Closed walks for free fermions on a graph of nine sites and 14 bonds

Each site has one fermion mode, and the number of particles is free. Enclose the lowest eigenvalue E₀ of
  (a) H = (−c₁†c₂ − c₁†c₃ − c₂†c₄ − c₂†c₅ − c₃†c₄ − c₃†c₆ − c₃†c₇ − c₄†c₇ − c₅†c₇ − c₅†c₈ − c₅†c₉ − c₆†c₈ − c₆†c₉ − c₇†c₉ + h.c.) + 2c₁†c₁ + c₂†c₂ + c₃†c₃ + c₅†c₅ + c₆†c₆ + 2c₈†c₈
  (b) H = (−3c₁†c₂ − 2c₁†c₃ − 3c₂†c₄ − 3c₂†c₅ − c₃†c₄ − 3c₃†c₆ − c₃†c₇ − 3c₄†c₇ − c₅†c₇ − 2c₅†c₈ − c₅†c₉ − 3c₆†c₈ − 3c₆†c₉ − 3c₇†c₉ + h.c.)
  (c) H = (−2c₁†c₂ − c₁†c₃ − 2c₂†c₄ − c₂†c₅ − 2c₃†c₄ − c₃†c₆ − c₃†c₇ − 2c₄†c₇ − c₅†c₇ − c₅†c₈ − 2c₅†c₉ − 2c₆†c₈ − 2c₆†c₉ − 2c₇†c₉ + h.c.)

Bounds, including intermediate ones, are rounded outwards (lower ones down, upper ones up). Percentages come from the rounded numbers as printed.

(a) Let T be the one-particle matrix. Filling its negative levels gives E₀ = (tr T − S)/2, with S = tr |T|. S is bounded through the traces of powers of T, which are sums over closed walks. Here tr T = 8. Applied to each site's unit vector, T, T² and T³ give
  site 1 (and 8, in another order): (2, −1, −1, 0, 0, 0, 0, 0, 0), (6, −3, −3, 2, 1, 1, 1, 0, 0), (18, −12, −13, 5, 3, 4, 0, −2, −3)
  site 2 (and 6): (−1, 1, 0, −1, −1, 0, 0, 0, 0), (−3, 4, 2, −1, −2, 0, 2, 1, 1), (−12, 10, 4, −8, −10, −4, 0, 4, 0)
  site 3 (and 5): (−1, 0, 1, −1, 0, −1, −1, 0, 0), (−3, 2, 5, 0, 1, −2, 0, 1, 2), (−13, 4, 10, −7, −4, −10, −8, 3, 1)
  site 4 (and 9): (0, −1, −1, 0, 0, 0, −1, 0, 0), (2, −1, 0, 3, 2, 1, 1, 0, 1), (5, −8, −7, 0, 1, 0, −6, −3, −4)
  site 7: (0, 0, −1, −1, −1, 0, 0, 0, −1), (1, 2, 0, 1, 0, 2, 4, 1, 1), (0, 0, −8, −6, −8, 0, −2, 0, −6)
Their squared norms add up to tr T² = 2·6 + 2·4 + 2·5 + 2·3 + 4 = 40, tr T⁴ = 2·61 + 2·40 + 2·48 + 2·21 + 28 = 368 and tr T⁶ = 2·700 + 2·456 + 2·524 + 2·200 + 204 = 3964. By Hölder's inequality, √((tr T²)³/tr T⁴) ≤ S ≤ √(n tr T²) for n sites. That is √(40³/368) ≤ S ≤ √(9·40), or 13.1876 ≤ S ≤ 18.9737.

By the rows' sums of absolute values, every level has a size x between 0 and 5. Sum over the levels a polynomial that is nonnegative there, and whose only odd power is x:
  (x − 2)²(5 − x)(x + 9) = −x⁴ + 57x² − 196x + 180, so S ≤ (−368 + 57·40 + 180·9)/196 = 883/49 ≤ 18.0205
  (x² − 5x + 5)²(x² + 10x + 30) = x⁶ − 35x⁴ + 575x² − 1250x + 750, so S ≤ (3964 − 35·368 + 575·40 + 750·9)/1250 = 16.6672
  x(x − 3)²(5 − x)(11x² + 121x + 384) = −11x⁶ + 518x⁴ − 9531x² + 17280x, so S ≥ (11·3964 − 518·368 + 9531·40)/17280 ≥ 13.5543
Finally, E₀ = (8 − S)/2.

Hence −4.3336 ≤ E₀ ≤ −2.7771, a gap of 23% of the upper bound's depth below the spectrum's mean (at 4). Numerically (uncertified) E₀ ≈ −3.6680, so the upper bound has 57% of the slack.

(b) Here tr T = 0. Applied to each site's unit vector, T, T² and T³ give
  site 1 (and 8): (0, −3, −2, 0, 0, 0, 0, 0, 0), (13, 0, 0, 11, 9, 6, 2, 0, 0), (0, −99, −57, −6, −2, 0, −42, −36, −33)
  site 2 (and 6): (−3, 0, 0, −3, −3, 0, 0, 0, 0), (0, 27, 9, 0, 0, 0, 12, 6, 3), (−99, 0, −12, −126, −108, −54, −18, 0, −36)
  site 3 (and 5): (−2, 0, 0, −1, 0, −3, −1, 0, 0), (0, 9, 15, 3, 1, 0, 3, 9, 12), (−57, −12, −6, −51, −60, −108, −61, −2, −10)
  site 4 (and 9): (0, −3, −1, 0, 0, 0, −3, 0, 0), (11, 0, 3, 19, 12, 3, 1, 0, 9), (−6, −126, −51, −6, −10, −36, −99, −33, −24)
  site 7: (0, 0, −1, −3, −1, 0, 0, 0, −3), (2, 12, 3, 1, 3, 12, 20, 2, 1), (−42, −18, −61, −99, −61, −18, −12, −42, −99)
So tr T² = 2·13 + 2·27 + 2·15 + 2·19 + 20 = 168, tr T⁴ = 2·411 + 2·999 + 2·550 + 2·726 + 716 = 6088 and tr T⁶ = 2·17239 + 2·42021 + 2·25119 + 2·31411 + 31364 = 262944. By Hölder's inequality, √(168³/6088) ≤ S ≤ √(9·168), or 27.9078 ≤ S ≤ 38.8845.

Now x ≤ 9:
  (2x − 7)²(9 − x)(x + 16) = −4x⁴ + 723x² − 4375x + 7056, so S ≤ (−4·6088 + 723·168 + 7056·9)/4375 ≤ 36.7123
  (x² − 9x + 16)²(x² + 18x + 97) = x⁶ − 114x⁴ + 6033x² − 23328x + 24832, so S ≤ (262944 − 114·6088 + 6033·168 + 24832·9)/23328 ≤ 34.5484
Finally, E₀ = −S/2.

Hence −17.2742 ≤ E₀ ≤ −13.9539, a gap of 24% of the upper bound's depth below the spectrum's mean (at 0). Numerically E₀ ≈ −16.5930, so the upper bound has 79% of the slack.

(c) Here tr T = 0. Applied to each site's unit vector, T, T² and T³ give
  site 1 (and 8): (0, −2, −1, 0, 0, 0, 0, 0, 0), (5, 0, 0, 6, 2, 1, 1, 0, 0), (0, −24, −19, −2, −1, 0, −14, −4, −8)
  site 2 (and 6): (−2, 0, 0, −2, −1, 0, 0, 0, 0), (0, 9, 6, 0, 0, 0, 5, 1, 2), (−24, 0, −5, −40, −19, −12, −10, 0, −10)
  site 3 (and 5): (−1, 0, 0, −2, 0, −1, −1, 0, 0), (0, 6, 7, 2, 1, 0, 4, 2, 4), (−19, −5, −8, −34, −20, −19, −20, −1, −10)
  site 4 (and 9): (0, −2, −2, 0, 0, 0, −2, 0, 0), (6, 0, 2, 12, 4, 2, 2, 0, 4), (−2, −40, −34, −8, −10, −10, −38, −8, −16)
  site 7: (0, 0, −1, −2, −1, 0, 0, 0, −2), (1, 5, 4, 2, 4, 5, 10, 1, 2), (−14, −10, −20, −38, −20, −10, −16, −14, −38)
So tr T² = 2·5 + 2·9 + 2·7 + 2·12 + 10 = 76, tr T⁴ = 2·67 + 2·147 + 2·126 + 2·224 + 192 = 1320 and tr T⁶ = 2·1218 + 2·2906 + 2·2868 + 2·4788 + 4536 = 28096. By Hölder's inequality, √(76³/1320) ≤ S ≤ √(9·76), or 18.2361 ≤ S ≤ 26.1534.

Now x ≤ 6:
  (2x − 5)²(6 − x)(x + 11) = −4x⁴ + 339x² − 1445x + 1650, so S ≤ (−4·1320 + 339·76 + 1650·9)/1445 ≤ 24.4526
  (x² − 6x + 7)²(x² + 12x + 43) = x⁶ − 51x⁴ + 1191x² − 3024x + 2107, so S ≤ (28096 − 51·1320 + 1191·76 + 2107·9)/3024 ≤ 23.2325
  x(x − 4)²(6 − x)(7x² + 98x + 400) = −7x⁶ + 524x⁴ − 16192x² + 38400x, so S ≥ (7·28096 − 524·1320 + 16192·76)/38400 ≥ 19.1558
Finally, E₀ = −S/2.

Hence −11.6163 ≤ E₀ ≤ −9.5779, a gap of 21% of the upper bound's depth below the spectrum's mean (at 0). Numerically E₀ ≈ −11.0723, so the upper bound has 73% of the slack.